A strict-correlation bound on the ground state of three electrons hopping on 11 sites of a diamond lattice

A finite lattice model has three spin-polarized electrons, at most one per site. With coordinates in units of 1/√3, the sites are A (3,3,0), B (1,5,0), C (2,0,1), D (0,2,1), E (4,2,1), F (2,4,1), G (3,1,2), H (1,3,2), J (2,2,3), K (1,1,4), L (3,3,4). The Coulomb pair energy 36/r is rounded to w = 36, 22, 19, 16, 14, 13, 12, 11 at squared distances r² = 1, 8/3, 11/3, 16/3, 19/3, 8, 9, 32/3. An attraction −w to each of A, D and L (−50 on the site itself) gives the rounded site energies v = A −85, B −54, C −55, D −83, E −71, F −77, G −63, H −80, J −77, K −54, L −80. With n_i counting the particles on site i, the Hamiltonian is Ĥ = T + Σ v_i n_i + W, where W is the total repulsion and T hops with amplitude −t = −5 along the bonds AE, AF, BF, CG, DH, EG, FH, GJ, HJ, JK, JL. E₀ is its lowest eigenvalue.

Bounds are rounded outwards (lower ones down, upper ones up). Gaps come from the printed numbers.

The pair energies are
   B  C  D  E  F  G  H  J  K  L
A 22 19 19 36 36 22 22 19 13 16
B    12 19 14 36 13 22 14 11 13
C       22 22 16 36 19 22 19 14
D          16 22 19 36 22 19 14
E             22 36 19 22 14 19
F                19 36 22 14 19
G                   22 36 22 22
H                      36 22 22
J                         36 36
K                            22

Upper bounds. Without hopping, the best configuration (list of occupied sites) is ADL, with repulsion 19 + 16 + 14 = 49 and site energy −248, so E₀ ≤ −199. A trial vector from diagonalizing 165 states gives E₀ ≤ −205.628, with ⟨n⟩ = A 0.84, B 0.002, C 0.0001, D 0.90, E 0.08, F 0.08, G 0.01, H 0.10, J 0.12, K 0.003, L 0.88 (rounding makes them total 3.02). Gaps are relative to the 6.628 that hopping gains.

Lower bounds. For any potential u, Ĥ = (T + Σ (v_i + u_i) n_i) + (W − Σ u_i n_i). The first part describes free fermions, and is at least the sum of its lowest filled levels, which are rounded down here. The second is classical, and is at least its minimum over the 165 configurations.
1. Take u = 0. The filled levels sum to −90.336 − 87.569 − 84.118 = −262.023. The classical minimum is 39, at BCL (tied with BEK). So E₀ ≥ −223.023 (gap 262%).
2. Take u = −v, which leaves bare hopping. The filled levels sum to −12.072 − 8.091 − 7.072 = −27.235. The classical minimum is 49 − 248 = −199, at ADL. So E₀ ≥ −226.235 (gap 311%).
3. Take the mean field of the trial occupations, Σ_{j≠i} w_ij ⟨n_j⟩, rounded and shifted: u = (6, 19, 20, 2, 32, 39, 30, 43, 39, 20, 0). The filled levels sum to −81.584 − 80.606 − 80.220 = −242.410. The classical minimum is 66 − 110 = −44, at EFJ. So E₀ ≥ −286.410 (gap 1219%).
4. Maximize over u, which is Kohn–Sham theory with the strictly correlated functional, and round: u = (10, 0, 4, 10, 10, 16, 13, 21, 19, 3, 8). The filled levels sum to −78.303 − 75.108 − 73.720 = −227.131. The classical minimum is 60 − 39 = 21, at ADJ (tied with 14 others). So E₀ ≥ −206.131 (gap 7.6%).

Before u is rounded, mixtures of the free ground states and of the classical minima share one density, A 0.82, B 0.004, C 0.0004, D 0.86, E 0.08, F 0.10, G 0.01, H 0.13, J 0.14, K 0.01, L 0.84 (uncertified; rounding makes them total 2.99). The determinant of the filled levels is itself a trial state, with energy at most −205.2. The gap of 0.503 has two sources: the trial vector lies 0.210 above step 4's sum of levels and 0.293 above its classical minimum. Eight of the vector's likeliest configurations are
configuration | repulsion W | Σu | W − Σu above its minimum | probability
ADL | 19 + 16 + 14 = 49 | 28 | 0 | 0.654
ADJ | 19 + 19 + 22 = 60 | 39 | 0 | 0.088
AHL | 22 + 16 + 22 = 60 | 39 | 0 | 0.075
DFL | 22 + 14 + 19 = 55 | 34 | 0 | 0.064
DEL | 16 + 14 + 19 = 49 | 28 | 0 | 0.062
DFJ | 22 + 22 + 22 = 66 | 45 | 0 | 0.0086
DEJ | 16 + 22 + 22 = 60 | 39 | 0 | 0.0082
EHL | 19 + 19 + 22 = 60 | 39 | 0 | 0.0074

Changing the hopping, with u optimized anew and each gap relative to that hopping's gain:
t | E₀ ≥, with u = 0 | E₀ ≥, best u | E₀ ≤ | gap
1 | −210.1 | −199.28593 | −199.28466 | 0.45%
2 | −212.5 | −200.1459 | −200.1267 | 1.7%
5 | −223.1 | −206.131 | −205.628 | 7.6%
8 | −235.8 | −216.24 | −214.60 | 11%
20 | −294.8 | −272.72 | −267.34 | 7.9%
80 | −617.1 | −595.52 | −588.62 | 1.8%